Raising a lower bound a few operators at a time: three empty orbitals and three lone pairs of AlN at 3.25 Å

AlN, with its nuclei 3.25 Å apart along z. We keep 6 electrons in 6 localized RHF/cc-pVDZ orbitals, and freeze the other 14. Filled in the mean field: 1 = px(N), 2 = py(N), 3 = s(Al). Empty: 4 = px(Al), 5 = py(Al), 6 = pz(Al).

Let a_p and b_p remove an up and a down electron from orbital p, and E_pq = a_p†a_q + b_p†b_q. Then H = Σ h_pq E_pq + ½ Σ (pq|rs) (E_pq E_rs − δ_qr E_ps) is defined by these rounded integrals, with h_pq = h_qp and (pq|rs) = (qp|rs) = (rs|pq). Any others are set to zero. That can drop small repulsion integrals, apart from their mean field, which we add to h. With that and the rounding, this H is only a model of the active space. Energies are in millihartree.
h11 = −2113, h22 = −2113, h33 = −1493, h44 = −1299, h55 = −1299, h66 = −1309, h14 = 262, h25 = 262, h36 = −131
(11|11) = 564, (11|22) = 510, (11|33) = 164, (11|44) = 198, (11|55) = 190, (11|66) = 186, (22|22) = 564, (22|33) = 164, (22|44) = 190, (22|55) = 198, (22|66) = 186, (33|33) = 366, (33|44) = 309, (33|55) = 309, (33|66) = 321, (44|44) = 294, (44|55) = 263, (44|66) = 272, (55|55) = 294, (55|66) = 272, (66|66) = 317
(12|12) = 27, (13|13) = 4, (14|14) = 45, (15|15) = 3, (16|16) = 3, (23|23) = 4, (24|24) = 3, (25|25) = 45, (26|26) = 3, (34|34) = 64, (35|35) = 64, (36|36) = 67, (45|45) = 15, (46|46) = 17, (56|56) = 17
(11|14) = −119, (11|25) = −104, (11|36) = 34, (22|14) = −104, (22|25) = −119, (22|36) = 34, (33|14) = 37, (33|25) = 37, (33|36) = −5, (44|14) = 23, (44|25) = 17, (44|36) = 6, (55|14) = 17, (55|25) = 23, (55|36) = 6, (66|14) = 22, (66|25) = 22, (66|36) = 11
(12|15) = −8, (12|24) = −8, (12|45) = 4, (13|34) = 15, (13|46) = 2, (14|25) = 38, (14|36) = −5, (15|24) = 3, (15|45) = 3, (16|34) = 4, (16|46) = 5, (23|35) = 15, (23|56) = 2, (24|45) = 3, (25|36) = −5, (26|35) = 4, (26|56) = 5, (34|46) = 4, (35|56) = 4

E₀ is the lowest energy of this finite-basis H for 6 electrons with total spin 0. ⟨H⟩ is linear in the moments γ_pq = ⟨E_pq⟩ and Γ(pq|rs) = ⟨E_pq E_rs⟩ − δ_qr γ_ps, the spin-free one- and two-electron reduced density matrices (RDMs). As H is real, we can take the state to be real, with γ_pq = γ_qp and Γ(pq|rs) = Γ(rs|pq) = Γ(qp|sr). Minimizing ⟨H⟩ over all values of the moments that meet a chosen set of necessary conditions is a semidefinite program, and gives a lower bound (the variational 2-RDM method, or bootstrap).

Our operators are the excitations E_pq, the triplet excitations M_pq = √6 b_p†a_q, the singlet pairs S_pq = b_q a_p + b_p a_q, the triplet pairs T_pq = √6 a_q a_p, the hole pairs S† and T†, and c_p = √2 a_p and c†. The square roots only clear fractions. Averaging a state over all directions of its spin leaves γ and Γ unchanged, so we always do so, for trial states too. Then γ and Γ determine the averages of our operators' products. Normal ordering gives
⟨E_pq†E_rs⟩ = δ_pr γ_qs + Γ(qp|rs)
⟨M_pq†M_rs⟩ = 3δ_pr γ_qs − Γ(qp|rs) − 2Γ(qs|rp)
⟨S_pq†S_rs⟩ = Γ(pr|qs) + Γ(ps|qr)
⟨T_pq†T_rs⟩ = Γ(pr|qs) − Γ(ps|qr)
For holes, add 2δ_pq w_rs + 2δ_rs w_pq − δ_ps w_rq − δ_rq w_ps to each Γ(pq|rs), where w = δ − γ.

The N-representability conditions that we impose are:
- Sum rules, two for the number of electrons and one for the total spin: Σ γ_pp = 6, Σ_r Γ(pq|rr) = 5γ_pq and Σ_r Γ(pr|rq) = −γ_pq.
- Box bounds: 0 ≤ γ_pp ≤ 2, 0 ≤ Γ(pp|qq) ≤ 4, and any other γ is within ±1 and Γ within ±2.
- ⟨A†A⟩ ≥ 0 for each single operator A above.
- The square O†O has ⟨O†O⟩ ≥ 0 for every real combination O of the operators in a chosen basis, so that their moment matrix ⟨A†B⟩ is positive semidefinite. It has a block for each type of operator, and the constant 1 counts as type E. Complete blocks give the P (S, T), Q (S†, T†) and G (E, M) conditions.

This H is small enough to diagonalize, so we do that first. To make a trial state, we take the main kets of the exact lowest state, and optimize and round their amplitudes. This trial state, which we don't normalize, gives an upper bound. In its kets, pq creates the singlet pair a_p†b_q† + a_q†b_p†, and pp creates a_p†b_p†.
ψ = 100|11 22 33⟩ + 31|11 25 33⟩ + 31|14 22 33⟩ − 22|11 33 55⟩ − 22|22 33 44⟩ − 21|14 25 33⟩ − 13|11 22 66⟩ − 10|11 22 44⟩ − 10|11 22 55⟩ + 9|14 33 55⟩ + 9|25 33 44⟩ − 6|11 25 44⟩ − 6|14 22 55⟩ + 4|11 22 36⟩ − 4|11 25 66⟩ + 4|11 44 55⟩ − 4|14 22 66⟩ + 4|22 44 55⟩ + 3|11 25 36⟩ + 3|11 55 66⟩ + 3|14 22 36⟩ + 3|22 44 66⟩ − 3|33 44 55⟩ − 2|11 36 55⟩ − 2|14 25 36⟩ + 2|14 25 66⟩ − 2|22 36 44⟩
Its energy is U ≈ −6733.789, and its correlation energy, counted from its first ket, is 72. The orbitals hold 1.69, 1.69, 1.92, 0.33, 0.33 and 0.04 electrons. By the gap we mean U minus the lower bound, and by a gain or loss a rise or fall of the lower bound. We also solve with complete blocks beforehand, and use that bound and E₀ to judge our progress and decide when to stop.

We start with the operators that come nearest to annihilating ψ, those whose ⟨A†A⟩ in ψ is under 0.7 times its average over all states with this number and spin:
Block E: all but the constant, E11, E14, E22, E25, E33, E41, E42, E43, E51, E52, E53, E61, E62 and E63
Block M: all but M41, M42, M43, M51, M52, M53, M61, M62 and M63
Block S: all but S11, S12, S13, S14, S22, S23, S25 and S33
Block S†: all but S14†, S25†, S44†, S45†, S46†, S55†, S56† and S66†
Block T: all but T12, T13, T23, T34 and T35
Block T†: all but T16†, T26†, T45†, T46† and T56†
Block c: c4, c5, c6
Block c†: c1†, c2†, c3†
The bound is then −7996.

At each step we look for single operators or small groups that would rule out the current minimizer, and shortlist them, mainly by cheap estimates that use ψ. We try each candidate by solving again, and keep the one that raises the bound most per operator. Those that we show or work through are picked afterwards: the winner, and a sample that favours large gains and violations. Choices are made before rounding, and ties or very near ties are broken arbitrarily. Gains, losses and computed bounds follow from the rounded gaps, so a very small gain or loss shows as zero. Moments, matrix entries, weights and other diagnostics are each rounded from unrounded values, so they can disagree in the last digits, or show as zero when small. Numbers are computed in floating point unless they are called proved. Proved bounds are rounded outwards, and the windows between them come from the printed numbers, as do percentages. By the minimizer we mean the optimal moments, taken near their analytic centre if they aren't unique.

The dual solution is a certificate: it writes ⟨H⟩ as the bound plus nonnegative terms, such as weighted squares. A term's slack is its value in ψ, so the slacks add up to the gap and show where the bound, or ψ, falls short. In a tight certificate, an operator's square can therefore have a large weight only if the operator nearly annihilates ψ. A certificate's split into squares isn't unique, so squares that we quote in different places can come from different splits. In tables, O combines the new operators, and perhaps some already in the basis, so that its square has a negative average at the minimizer.

Step 1. The gap is 1262. We try 29 candidates, and show 10.
Slack in each block or other part of the certificate, leaving out any that rounds to zero: box bounds 849, single operators 288, E 10, M 73, S 8, S† 32, T† 2.
The off-diagonal moments that lower the minimizer's energy most, relative to ψ, are γ14 = −0.73 (0.06 in ψ; coefficient 524 in ⟨H⟩, counting every term with this moment), γ25 = −0.73 (0.06 in ψ; coefficient 524 in ⟨H⟩), Γ(14|33) = −2 (0.11 in ψ; coefficient 74 in ⟨H⟩) and Γ(25|33) = −2 (0.11 in ψ; coefficient 74 in ⟨H⟩).
add | O | ⟨O†O⟩ | in ψ | gain
E53 | E53 + 0.7 E26 + 0.7 E35 | −4.1 | 1.4 | 91
E63 | E63 + 0.9 E36 | −3.3 | 1.5 | 91
M42 | M15 − M42 | −12 | 3.5 | 105
M43 | M43 − 0.9 M34 | −7.0 | 4.1 | 99
M51 | M15 − M51 | −12 | 4.5 | 105
M63 | M63 − 0.9 M36 | −7.2 | 4.5 | 97
S33 | S33 + 0.7 S44 + 0.7 S66 | −11 | 2.9 | 343
S25† | S22† − 0.9 S25† | −3.0 | 0.06 | 174
S44† | S11† + 0.9 S44† | −6.4 | 1.8 | 185
S55† | S11† + 0.9 S55† | −6.4 | 2.5 | 185
We keep S33, which takes a singlet pair from s(Al).

Step 2. The gap is 919. We try 30 candidates, and show 8.
Terms with most slack, taking at most one from each block: 76(2 + Γ(14|25)) has 126; the square of S33 + 0.52 S66 + 0.49 S44 + 0.49 S55 + … with weight 33 has 94; 45(2 + Γ(14|14)) has 82.
Off the diagonal, the energy is lowered most by γ14 = −0.62 (0.06 in ψ; coefficient 524 in ⟨H⟩), γ25 = −0.62 (0.06 in ψ; coefficient 524 in ⟨H⟩), Γ(14|33) = −2 (0.11 in ψ; coefficient 74 in ⟨H⟩) and Γ(25|33) = −2 (0.11 in ψ; coefficient 74 in ⟨H⟩).
The minimizer has Γ(25|36) = 2 (0.03 in ψ; coefficient −10 in ⟨H⟩), γ22 = 1.00, γ66 = 1.14, Γ(25|52) = 0.22 and Γ(36|63) = −0.84. For O = E36 − 0.8 E52,
⟨O†O⟩ = [γ66 + Γ(36|63)] + 0.64[γ22 + Γ(25|52)] − 1.6Γ(25|36) = 0.30 + 0.78 − 3.20 = −2.12, against 1.2 in ψ.
Adding E52 would constrain Γ(25|36), whose box-bound term has slack 20. It gains 19.
Other candidates:
add | O | ⟨O†O⟩ | in ψ | gain
M42 | M15 − M42 | −12 | 3.5 | 101
M51 | M15 − M51 | −12 | 4.5 | 101
S12 | S12 + 0.9 S45 | −6.6 | 1.2 | 27
S14† | S11† − 0.9 S14† | −2.7 | 0.06 | 141
S25† | S22† − 0.9 S25† | −2.7 | 0.06 | 141
S55† | S11† + 0.9 S55† | −6.2 | 2.5 | 96
T56† | T56† − 0.9 T23† | −4.8 | 4.9 | 25
We keep S14†, which puts a singlet pair into px(N) and px(Al). To see why S11† and S14† go together, note that S11†|22 33 44⟩ = −S14†|14 22 33⟩. These kets have amplitudes −22 and 31 in ψ, so they cancel in S11† − 0.71 S14†. Its square averages to 0.021 in ψ, against 0.16 for S11† alone. The new certificate has S14† in the square of S11† − 0.59 S14† − 0.12 S36† + …, with weight 102, and its cross terms with S14† supply all of the coefficient −238 of Γ(11|14) in ⟨H⟩.

Step 3. The gap is 778. We try 29 candidates.
As a check, we then solve for each operator not yet in block E, with these gains: the constant → 3; E11 → 24; E14 → 3; E22 → 18; E25 → 1; E33 → 0; E41 → 22; E42 → 18; E43 → 19; E51 → 21; E52 → 21; E53 → 21; E61 → 23; E62 → 23; E63 → 19.
And for each not yet in block M: M41 → 104; M42 → 78; M43 → 10; M51 → 96; M52 → 87; M53 → 12; M61 → 19; M62 → 14; M63 → 14.
And for each not yet in block S: S11 → 103; S12 → 26; S13 → 2; S14 → 7; S22 → 99; S23 → 2; S25 → 5.
And for each not yet in block S†: S25† → 119; S44† → 91; S45† → 27; S46† → 1; S55† → 99; S56† → 0; S66† → 13.
And for each not yet in block T: T12 → 4; T13 → 29; T23 → 17; T34 → 0; T35 → 0.
The best of these is also the best of our candidates. We keep S25†, which puts a singlet pair into py(N) and py(Al). Note that S22†|11 33 55⟩ = −S25†|11 25 33⟩. These kets have amplitudes −22 and 31 in ψ, so they cancel in S22† − 0.71 S25†. Its square averages to 0.021 in ψ, against 0.16 for S22† alone. The new certificate has S25† in the square of S22† − 0.59 S25† + 0.07 S36† − 0.07 S33† + …, with weight 109, and its cross terms with S25† supply 258 of the coefficient 524 of γ25 in ⟨H⟩.

Step 4. The gap is 659. We try 30 candidates, and show 14.
Slack by part: box bounds 406, single operators 129, E 18, M 14, S 77, S† 9, T 1, T† 5.
Terms with most slack: the square of T12 with weight 30 has 129; 76(2 + Γ(14|25)) has 126; 45(2 + Γ(14|14)) has 82.
(a) The minimizer has Γ(14|14) = −2 (−0.19 in ψ; coefficient 45 in ⟨H⟩), Γ(11|11) = 0.11 (1.47 in ψ) and Γ(44|44) = 0.38. For O = S11 + 0.9 S44,
⟨O†O⟩ = 2Γ(11|11) + 1.62Γ(44|44) + 3.6Γ(14|14) = 0.22 + 0.62 − 7.20 = −6.36, against 2.4 in ψ.
Adding S11 would constrain Γ(14|14), Γ(16|16) and Γ(15|15), whose box-bound terms have slack 82 + 6 + 6 = 94. It gains 101.
(b) The minimizer has γ11 = 0.97, γ44 = 0.89, Γ(11|44) = 1.02 and Γ(14|41) = −0.15. For O = M14 − M41,
⟨O†O⟩ = [3γ44 − 2Γ(11|44) − Γ(14|41)] + [3γ11 − 2Γ(11|44) − Γ(14|41)] + 6Γ(14|14) = 0.78 + 1.02 − 12.00 = −10.20, against 3.4 in ψ.
Adding M41 would constrain Γ(14|25), Γ(14|14), Γ(14|36), Γ(16|34) and 2 more, whose box-bound terms have slack 126 + 82 + 20 + 16 + 17 = 261. It gains 98.
(c) For O = S11† + 0.9 S44†,
⟨O†O⟩ = [4 − 4γ11 + 2Γ(11|11)] + 0.81[4 − 4γ44 + 2Γ(44|44)] + 3.6Γ(14|14) = 0.34 + 0.97 − 7.20 = −5.89, against 1.8 in ψ.
Adding S44† would constrain Γ(14|14) and Γ(24|24), whose box-bound terms have slack 82 + 6 = 88. It gains 101.
Gains from other candidates: E14, E41 and E52 → 144; M42 → 66; M51 → 66; M52 → 98; M61 → 19; S12 → 27; S22 → 101; S45† → 30; S55† → 101; S66† → 25; T23 → 21.
We keep S11, which takes a singlet pair from px(N).

Step 5. The gap is 558. We try 29 candidates, and show 9.
Off the diagonal, the energy is lowered most by γ14 = −0.83 (0.06 in ψ; coefficient 524 in ⟨H⟩), γ25 = −0.82 (0.06 in ψ; coefficient 524 in ⟨H⟩) and Γ(14|33) = −2 (0.11 in ψ; coefficient 74 in ⟨H⟩).
The minimizer has Γ(25|25) = −2 (−0.19 in ψ; coefficient 45 in ⟨H⟩), Γ(22|22) = 0 (1.47 in ψ) and Γ(55|55) = 0.38. For O = S22 + 0.9 S55,
⟨O†O⟩ = 2Γ(22|22) + 1.62Γ(55|55) + 3.6Γ(25|25) = 0.00 + 0.62 − 7.20 = −6.58, against 2.4 in ψ.
Adding S22 would constrain Γ(25|25), Γ(26|26) and Γ(24|24), whose box-bound terms have slack 82 + 6 + 6 = 94. It gains 106.
Other candidates:
add | O | ⟨O†O⟩ | in ψ | gain
E25, E41, E52 | E36 − 0.9 E41 − 0.9 E52 − 0.8 E25 | −12 | 3.4 | 148
E41 | E36 − 0.8 E41 | −2.1 | 1.2 | 23
E51 | E24 + E51 | −2.7 | 1.9 | 14
E63 | E36 + 0.7 E63 − 0.5 E44 | −1.0 | 0.69 | 32
M42 | M15 − M42 | −12 | 3.5 | 71
M52 | M14 − M52 | −10 | 4.6 | 99
S12 | S12 + S45 | −7.9 | 1.2 | 28
S55† | S22† + 0.9 S55† | −5.7 | 1.8 | 93
We keep S22, which takes a singlet pair from py(N).

Step 6. The gap is 452. We try 28 candidates, and show 7.
Slack by part: box bounds 219, single operators 84, E 18, M 14, S 103, S† 8, T 2, T† 4.
Terms with most slack: 76(2 + Γ(14|25)) has 126; the square of T12 with weight 19 has 84; the square of S33 + 0.67 S44 + 0.67 S55 + 0.58 S66 + … with weight 25 has 73.
The minimizer has Γ(26|35) = −2 (−0.01 in ψ; coefficient 8 in ⟨H⟩), γ33 = 1.58, γ66 = 0.74, Γ(26|62) = −0.41 and Γ(35|53) = −0.62. For O = E26 + 0.9 E53,
⟨O†O⟩ = [γ66 + Γ(26|62)] + 0.81[γ33 + Γ(35|53)] + 1.8Γ(26|35) = 0.33 + 0.78 − 3.60 = −2.49, against 1.3 in ψ.
Adding E53 would constrain Γ(26|35), whose box-bound term has slack 16. It gains 20.
Other candidates:
add | O | ⟨O†O⟩ | in ψ | gain
E41, E52 | E36 − 0.7 E41 − 0.7 E52 | −4.9 | 2.3 | 46
M42 | M15 − M42 | −11 | 3.5 | 61
M51 | M24 − M51 | −11 | 3.5 | 61
S12 | S12 + S45 | −7.9 | 1.2 | 28
S45† | S12† + S45† | −7.6 | 1.2 | 30
S55† | S33† + 0.8 S55† | −0.58 | 1.5 | 7
We keep M42, which moves an electron from py(N) to px(Al) and flips its spin. The new certificate has M42 in the square of M15 − 0.79 M42 − 0.07 M24 + 0.04 M12 + …, with weight 24, and its cross terms with M42 supply all of the coefficient 76 of Γ(14|25) in ⟨H⟩.

Step 7. The gap is 391. We try 29 candidates, and show 13.
(a) The minimizer has Γ(15|24) = 2 (0.17 in ψ; coefficient 6 in ⟨H⟩), Γ(11|22) = 0.07 (2.92 in ψ), Γ(14|25) = −1.91 (−0.34 in ψ; coefficient 76 in ⟨H⟩), Γ(12|21) = 0.07, Γ(44|55) = 0.42 and Γ(45|54) = −0.27. For O = T12 + 0.9 T45,
⟨O†O⟩ = [Γ(11|22) − Γ(12|21)] + 0.81[Γ(44|55) − Γ(45|54)] + 1.8[Γ(14|25) − Γ(15|24)] = 0.00 + 0.56 − 7.04 = −6.48, against 3.6 in ψ.
Adding T12 gains 75.
(b) The minimizer has Γ(15|24) = 2 (0.17 in ψ; coefficient 6 in ⟨H⟩) and Γ(11|22) = 0.07 (2.92 in ψ). For A = T12† and B = T45†,
⟨A†A⟩ = 6 − 3γ11 − 3γ22 + Γ(11|22) − Γ(12|21) = 0.10
⟨A†B⟩ = Γ(14|25) − Γ(15|24) = −3.91, ⟨B†B⟩ = 6 − 3γ44 − 3γ55 + Γ(44|55) − Γ(45|54) = 1.60
So O = A + 0.8B has ⟨O†O⟩ = −5.1, against 2.1 in ψ.
Adding T45† gains 73.
Gains from other candidates: E14, E52 and E63 → 98; E25, E41 and E52 → 69; E41 and E52 → 39; M52 → 58; M53 → 12; M63 → 15; S12 → 4; S45† → 5; S55† → 17; T46† → 20; T56† → 29.
We keep T12, which takes a triplet pair from px(N) and py(N).

If a square averages to −v at the minimizer, forcing it up to zero should raise the bound by about kv²/2, where k is its stiffness. A new operator often gains more than that, since it allows other squares too. One extra solve gives the stiffness of every square: 1/k = gᵀ(∇²Φ)⁻¹g, where g is the gradient of that average with respect to the independent moments, and Φ = −μ Σ log det is the interior-point solver's barrier, summed over the blocks and scalar inequalities, at the central path's point with μ = gap/200. These estimates can be a poor guide, so we leave them out at steps where box bounds account for much of the gap.

Step 8. The gap is 316. We try 30 candidates, and show 8.
Terms with most slack: the square of S33 + 0.72 S44 + 0.69 S55 + 0.6 S66 + … with weight 24 has 70; the square of T12 + 0.77 T45 − 0.11 T15 + 0.1 T24 with weight 14 has 50.
Off the diagonal, the energy is lowered most by γ14 = −0.11 (0.06 in ψ; coefficient 524 in ⟨H⟩), γ25 = −0.09 (0.06 in ψ; coefficient 524 in ⟨H⟩) and Γ(14|52) = −0.20 (0.46 in ψ; coefficient 76 in ⟨H⟩).
The minimizer has Γ(14|36) = 2 (0.03 in ψ; coefficient −10 in ⟨H⟩), γ11 = 0.94, γ66 = 0.66, Γ(14|41) = −0.30 and Γ(36|63) = −0.31. For O = E36 − 0.9 E41,
⟨O†O⟩ = [γ66 + Γ(36|63)] + 0.81[γ11 + Γ(14|41)] − 1.8Γ(14|36) = 0.35 + 0.52 − 3.60 = −2.73, against 1.5 in ψ.
Adding E41 would give the enlarged matrix the lowest eigenvalue −1.6, whose eigenvector's square has stiffness 56, which suggests a gain of 72. It gains 19.
Other candidates:
add | lowest eigenvector of the enlarged matrix | eigenvalue −v | eigenvector's square in ψ | k | kv²/2 | gain
E41, E52, E63 | 0.7 E36 − 0.5 E52 − 0.4 E41 + 0.2 E63 + … | −2.8 | 1.0 | 47 | 184 | 65
E52 | 0.7 E36 − 0.7 E52 − 0.2 E55 + 0.1 E66 + … | −1.7 | 0.77 | 57 | 82 | 21
M52 | 0.7 M52 − 0.5 M36 − 0.4 M25 − 0.3 M14 + … | −1.5 | 2.0 | 10 | 11 | 10
S55† | 0.7 S55† + 0.6 S33† + 0.4 S22† + 0.2 S14† + … | −1.0 | 0.87 | 43 | 22 | 14
T13 | 0.8 T46 − 0.6 T13 − 0.04 T16 | −2.9 | 1.8 | 18 | 76 | 23
T46† | 0.7 T13† − 0.6 T46† − 0.3 T34† | −2.5 | 2.0 | 15 | 47 | 21
T56† | 0.7 T23† − 0.7 T56† − 0.3 T35† | −3.0 | 2.2 | 14 | 63 | 26
We keep T56†, which puts a triplet pair into py(Al) and pz(Al).

Step 9. The gap is 290.3. We try 26 candidates, and show 11.
(a) The minimizer has Γ(16|34) = −2 (−0.01 in ψ; coefficient 8 in ⟨H⟩) and Γ(14|36) = 2 (0.03 in ψ; coefficient −10 in ⟨H⟩). For A = T13† and B = T46†,
⟨A†A⟩ = 6 − 3γ11 − 3γ33 + Γ(11|33) − Γ(13|31) = 0.76
⟨A†B⟩ = Γ(14|36) − Γ(16|34) = 4, ⟨B†B⟩ = 6 − 3γ44 − 3γ66 + Γ(44|66) − Γ(46|64) = 2.07
So O = A − 0.8B has ⟨O†O⟩ = −4.3, against 3.1 in ψ.
Adding T46† would give eigenvalue −2.7 and stiffness 17, so we expect 62. It gains 23.4.
(b) The minimizer has Γ(16|34) = −2 (−0.01 in ψ; coefficient 8 in ⟨H⟩), Γ(14|36) = 2 (0.03 in ψ; coefficient −10 in ⟨H⟩), Γ(11|33) = 1.64 (3.25 in ψ), Γ(13|31) = −0.58, Γ(44|66) = 0.08 and Γ(46|64) = 0.02. For O = T46 − 0.8 T13,
⟨O†O⟩ = [Γ(44|66) − Γ(46|64)] + 0.64[Γ(11|33) − Γ(13|31)] − 1.6[Γ(14|36) − Γ(16|34)] = 0.06 + 1.42 − 6.40 = −4.92, against 3.1 in ψ.
Adding T13 would give eigenvalue −3.0 and stiffness 19, so we expect 86. It gains 25.0.
(c) The minimizer has Γ(25|36) = 2 (0.03 in ψ; coefficient −10 in ⟨H⟩), γ22 = 1.27, γ55 = 0.91, Γ(22|66) = 0.75, Γ(26|35) = 0.49, Γ(26|62) = −0.30, Γ(33|55) = 1.09 and Γ(35|53) = −0.62. For O = M35 + 0.9 M62,
⟨O†O⟩ = [3γ55 − 2Γ(33|55) − Γ(35|53)] + 0.81[3γ22 − 2Γ(22|66) − Γ(26|62)] − 1.8[2Γ(25|36) + Γ(26|35)] = 1.17 + 2.11 − 8.08 = −4.80, against 4.1 in ψ.
Adding M62 would give eigenvalue −2.9 and stiffness 0.49, so we expect 2.1. It gains 3.2.
Gains from other candidates: E41 → 19.1; E43 → 21.3; E61 → 14.6; E63 → 19.1; M53 → 3.5; S12 → 16.9; S45† → 21.2; S66† → 9.4.
We keep T13, which takes a triplet pair from px(N) and s(Al).

Step 10. The gap is 265.3. We try 28 candidates, and show 10.
Slack by part: box bounds 8, E 19, M 49, S 105, S† 10, T 53, T† 21.
The minimizer has Γ(36|36) = −0.77 (−0.24 in ψ; coefficient 67 in ⟨H⟩) and Γ(34|34) = −0.61 (−0.16 in ψ; coefficient 64 in ⟨H⟩). For A = S44, B = S25, C = S33 and D = S66,
⟨A†A⟩ = 2Γ(44|44) = 0.93
⟨A†B⟩ = 2Γ(24|54) = −0.61, ⟨B†B⟩ = Γ(22|55) + Γ(25|52) = 0.86
⟨A†C⟩ = 2Γ(34|34) = −1.22, ⟨B†C⟩ = 2Γ(23|53) = −0.24, ⟨C†C⟩ = 2Γ(33|33) = 2.82
⟨A†D⟩ = 2Γ(46|46) = 0.55, ⟨B†D⟩ = 2Γ(26|56) = −0.23, ⟨C†D⟩ = 2Γ(36|36) = −1.55, ⟨D†D⟩ = 2Γ(66|66) = 0.96
So O = A + 0.9B + 0.9C + 0.9D has ⟨O†O⟩ = −0.89, against 2.4 in ψ.
Adding S25 would give eigenvalue −0.36 and stiffness 35, so we expect 2.3. It gains 5.0.
Other candidates:
add | eigenvector | −v | in ψ | k | kv²/2 | gain
E63 | 0.7 E36 + 0.5 E63 − 0.3 E44 − 0.3 E55 + … | −0.54 | 0.37 | 180 | 26 | 15.1
M51 | 0.8 M24 − 0.5 M51 − 0.2 M54 + 0.2 M42 + … | −0.73 | 1.1 | 33 | 8.8 | 5.8
M53 | 0.7 M26 + 0.6 M53 − 0.3 M35 − 0.2 M23 + … | −3.3 | 1.6 | 0.61 | 3.3 | 3.6
M61 | 0.7 M34 + 0.7 M61 − 0.1 M13 − 0.08 M46 + … | −3.7 | 2.4 | 0.52 | 3.6 | 4.9
M63 | 0.6 M63 + 0.5 M14 + 0.5 M25 − 0.2 M36 + … | −3.7 | 1.7 | 0.62 | 4.2 | 9.0
S12 | 0.8 S45 + 0.6 S12 + 0.07 S24 + 0.07 S15 | −0.68 | 0.48 | 75 | 17 | 15.4
S45† | 0.8 S12† + 0.6 S45† − 0.1 S24† − 0.09 S15† | −0.61 | 0.39 | 89 | 17 | 19.5
S55† | 0.5 S22† + 0.5 S55† + 0.5 S33† + 0.4 S14† + … | −0.73 | 0.53 | 56 | 15 | 15.9
S66† | 0.6 S36† + 0.5 S66† + 0.5 S33† + 0.2 S14† + … | −0.80 | 0.75 | 30 | 10 | 9.8
We keep S45†, which puts a singlet pair into px(Al) and py(Al).

Step 11. The gap is 245.8. We try 27 candidates, and show 14.
(a) The minimizer has Γ(11|22) = 0.58 (2.92 in ψ) and Γ(12|21) = −0.16 (−1.46 in ψ; coefficient 27 in ⟨H⟩). For A = T12† and B = T45†,
⟨A†A⟩ = 6 − 3γ11 − 3γ22 + Γ(11|22) − Γ(12|21) = 0.13
⟨A†B⟩ = Γ(14|25) − Γ(15|24) = −0.93, ⟨B†B⟩ = 6 − 3γ44 − 3γ55 + Γ(44|55) − Γ(45|54) = 2.40
So O = A + 0.4B has ⟨O†O⟩ = −0.23, against 0.48 in ψ.
Adding T45† would give eigenvalue −0.40 and stiffness 68, so we expect 5.4. It gains 12.3.
(b) The minimizer has Γ(36|44) = 0.69 (0.04 in ψ; coefficient 12 in ⟨H⟩), Γ(36|36) = −0.86 (−0.24 in ψ; coefficient 67 in ⟨H⟩), γ33 = 1.58, γ44 = 0.93, γ66 = 0.63, Γ(36|63) = −0.18 and Γ(44|44) = 0.41. For O = E36 + 0.7 E63 − 0.6 E44,
⟨O†O⟩ = [γ66 + Γ(36|63)] + 0.49[γ33 + Γ(36|63)] + 0.36[γ44 + Γ(44|44)] + 1.4Γ(36|36) − 2.04Γ(36|44) = 0.45 + 0.69 + 0.48 − 1.20 − 1.41 = −0.99, against 0.72 in ψ.
Adding E63 would give eigenvalue −0.63 and stiffness 180, so we expect 36. It gains 24.8.
(c) The minimizer has Γ(25|36) = 2 (0.03 in ψ; coefficient −10 in ⟨H⟩) and Γ(14|36) = 2 (0.03 in ψ; coefficient −10 in ⟨H⟩). For A = M25, B = M63 and C = M14,
⟨A†A⟩ = 3γ55 − 2Γ(22|55) − Γ(25|52) = 0.49
⟨A†B⟩ = −Γ(25|36) − 2Γ(26|35) = −3.43, ⟨B†B⟩ = 3γ33 − 2Γ(33|66) − Γ(36|63) = 4.03
⟨A†C⟩ = −2Γ(12|54) − Γ(14|52) = 0.13, ⟨B†C⟩ = −Γ(14|36) − 2Γ(16|34) = −2.91, ⟨C†C⟩ = 3γ44 − 2Γ(11|44) − Γ(14|41) = 0.69
So O = A + 0.9B + 0.8C has ⟨O†O⟩ = −6.0, against 5.0 in ψ.
Adding M63 would give eigenvalue −3.3 and stiffness 0.64, so we expect 3.5. It gains 7.2.
Gains from other candidates: E41 → 4.3; E41, E52 and E63 → 33.4; M43 → 3.7; M53 → 4.1; M62 → 3.2; S13 → 2.4; S44† → 6.5; S55† → 3.4; T23 and T35 → 4.6; T34 → 5.8; T46† → 5.5.
We keep E63, which moves an electron from s(Al) to pz(Al). The new certificate has E63 in the square of E36 + 0.47 E63 − 0.34 E44 − 0.28 E55 + …, with weight 44, and its cross terms with E63 supply 42 of the coefficient 67 of Γ(36|36) in ⟨H⟩.

Step 12. The gap is 221.0. We try 29 candidates, and show 6.
Off the diagonal, the energy is lowered most by γ25 = −0.08 (0.06 in ψ; coefficient 524 in ⟨H⟩), γ14 = −0.04 (0.06 in ψ; coefficient 524 in ⟨H⟩) and Γ(35|35) = −0.72 (−0.16 in ψ; coefficient 64 in ⟨H⟩).
Gains from some candidates: M43 → 3.3; M53 → 3.6; S44† → 9.0; T23 and T35 → 6.0; T45† → 10.3; T46† → 1.9.
A larger group can help where its members can't. So when progress is slow, we may also add many of a block's operators at once, and repeatedly drop those that the certificate needs least. Of the groups along the way that are small enough for one step (never over 14) and keep over 15% of the gain that the pruning starts with, we take the one that gains most per operator. Blocks that are hardly violated or lack fewer than four operators are left out. A dash means that the operators added gain too little to be worth pruning, or that pruning left no such group.
block | lowest eigenvalue if complete | missing operators | gain from all | group left by pruning | its gain | per operator
E | −3.3 | 14 | 176.0 | 1, E11, E14, E22, E25, E41, E52 | 135.9 | 19.4
M | −3.8 | 8 | 19.8 | – | – | –
S | −1.9 | 5 | 9.9 | – | – | –
S† | −1.8 | 5 | 42.6 | S44†, S55† | 30.4 | 15.2
T† | −0.46 | 4 | 15.6 | – | – | –
We keep the constant, E11, E14, E22, E25, E41 and E52.

Step 13. The gap is 85.1. We try 27 candidates, and show 9.
Terms with most slack: the square of S55 + 0.97 S44 + 0.82 S33 + 0.33 S66 + … with weight 20 has 33; the square of E22 + 0.99 E11 + 0.38 E44 − 3.66 + … with weight 258 has 16.
add | eigenvector | −v | in ψ | k | kv²/2 | gain
E43 | 0.7 E16 + 0.5 E43 + 0.4 E34 − 0.1 E13 + … | −0.74 | 0.35 | 26 | 7.1 | 16.4
E53 | 0.7 E26 + 0.5 E53 + 0.5 E35 − 0.1 E23 + … | −0.80 | 0.39 | 31 | 10 | 19.4
M52 | 0.9 M36 − 0.5 M52 + 0.2 M25 − 0.1 M55 + … | −1.2 | 1.1 | 5.8 | 4.2 | 6.1
M63 | 0.6 M25 + 0.6 M14 − 0.4 M63 + 0.3 M36 + … | −1.6 | 0.94 | 5.7 | 7.3 | 13.3
S14 | 0.8 S44 + 0.5 S14 + 0.3 S33 + 0.2 S11 + … | −0.28 | 0.24 | 170 | 6.7 | 9.3
S44†, S55† | 0.9 S33† + 0.3 S55† + 0.3 S44† + 0.2 S11† + … | −0.80 | 0.26 | 110 | 35 | 29.3
T16†, T46† | 0.9 T13† + 0.3 T34† + 0.3 T16† − 0.2 T46† | −0.26 | 0.32 | 59 | 2.0 | 3.2
T45† | 0.9 T12† − 0.2 T15† + 0.2 T24† + 0.1 T45† | −0.071 | 0.037 | 380 | 1.0 | 2.6
T46† | 0.9 T13† + 0.4 T34† − 0.2 T46† | −0.17 | 0.20 | 110 | 1.6 | 2.4
We keep E53, which moves an electron from s(Al) to py(Al).

Steps 14 to 19, showing only what we keep:
step | gap | add | O | ⟨O†O⟩ | in ψ | gain
14 | 65.7 | E43 | E16 + 0.5 E43 | −0.60 | 0.40 | 17.3
15 | 48.4 | S44†, S55†, S66† | S33† + 0.2 S44† + 0.2 S55† + 0.2 S66† | −0.33 | 0.088 | 21.4
16 | 27.03 | T45† | T12† + 0.3 T24† + 0.2 T45† | −0.16 | 0.083 | 9.41
17 | 17.62 | M63 | M14 + 0.9 M25 − 0.5 M63 | −0.87 | 1.9 | 3.11
18 | 14.51 | E61 | E34 + 0.2 E61 + 0.1 E43 | −0.051 | 0.078 | 0.84
19 | 13.67 | E62 | E35 + 0.2 E62 + 0.1 E53 | −0.071 | 0.078 | 1.49

With 27 operators added, the bound is −6745.97 and the gap is 12.18. We stop here, because little is left to gain in this way.

To judge what completing one block would gain, we can add up kv²/2 over the negative eigenvectors that it would have at the last minimizer:
block | lowest eigenvalue | Σ kv²/2 | gain
E | −0.0059 | <0.01 | 0.01
M | −0.013 | 0.01 | 0.08
S | −0.13 | 0.65 | 1.07
S† | 0 | 0 | 0.00
T | 0 | 0 | 0.00
T† | 0 | 0 | 0.00
Completing every block, which gives all of P, Q and G, would leave a gap of 11.07. Adding the T1 and T2 conditions as well, ⟨O†O + OO†⟩ ≥ 0 for every cubic O, would leave 1.717.

A cheaper search takes the candidate with the highest score per operator at each step, without trying the others. Let −v be the lowest eigenvalue that the candidate's block would have at the minimizer, and s the average in ψ of that eigenvector's square. To offset the factors √6, we divide the violations in blocks M, T and T† by 3 before comparing them. From the same start, each score picks up to 18 operators, and stops sooner if it finds no candidate that fits. These are its picks, and the gap after each:
By the violation v: S11 → 1162; S22 → 1061; S33 → 715; S45† → 687; E42 → 630; E41 → 617; S14 → 582; E61 → 556; E52 → 538; E53 → 519; E14 → 483; E33 → 459; S25 → 418; E11 → 205.7; E25 → 177.3; S25† → 116.7; E22 → 68.9; S14† → 63.0.
By the relative violation v/(v + s): S14† → 1088; S25† → 928; S45† → 899; S44† → 718; S55† → 510; S66† → 371; T45† → 271.4; E14 → 264.4; E52 → 242.2; S56† → 221.4; E41 → 201.6; S46† → 179.4; E25 → 166.1; E11 → 122.7; E33 → 56.7; E22 → 25.91; M63 → 20.28; S33 → 19.53.
By their product v²/(v + s): S11 → 1162; S22 → 1061; S33 → 715; S45† → 687; E42 → 630; S25† → 512; E52 → 489; E14 → 443; E63 → 398; S14† → 265.1; S13 → 251.3; S23 → 236.2; S44† → 224.8; S55† → 200.0; E11 → 187.1; E22 and E33 → 125.2; E25 → 87.4.
The search above, which also added many operators at once and pruned them, left 85.1 after 18 operators.

The sum-of-squares certificate for the conditions that we chose, rounded to rational numbers and verified in exact arithmetic, proves E₀ ≥ −6745.98. These are some of its main squares:
weight | operator | slack
129 | T12† + 0.25 T24† − 0.25 T15† + 0.07 T45† | 0.3
123 | E22 + 0.99 E11 − 0.35 E14 − 3.57 + … | 2.6
91 | S11† − 0.53 S14† + 0.08 S22† + 0.07 S44† + … | 0.1
91 | S22† − 0.53 S25† + 0.07 S55† + … | 0.1
73 | S33† + 0.17 S66† + 0.17 S55† + 0.16 S44† + … | 1.8
58 | M66 + 0.98 M55 + 0.98 M44 + 0.93 M11 + … | 0.4
Note that T12†|14 25 33⟩ = T24†|11 25 33⟩. These kets have amplitudes −21 and 31 in ψ, so they cancel in T12† + 0.68 T24†. Its square averages to 0.030 in ψ, against 0.21 for T12† alone.
Note that S33†|11 22 66⟩ = S66†|11 22 33⟩. These kets have amplitudes −13 and 100 in ψ, so they cancel in S33† + 0.13 S66†. Its square averages to 0.088 in ψ, against 0.15 for S33† alone.
The sum M11 + M44 is √6 times the spin-lowering operator of px(N) and px(Al) together, whose spins largely cancel: its square averages to 0 in ψ, against 0.68 for M44 alone.

With the trial state, we have proved −6745.98 ≤ E₀ ≤ −6733.78, a window of 12.20, or 17% of ψ's correlation energy. Our earlier diagonalization gave E₀ ≈ −6735.28, so the lower bound is off by 10.70 and the upper by 1.50.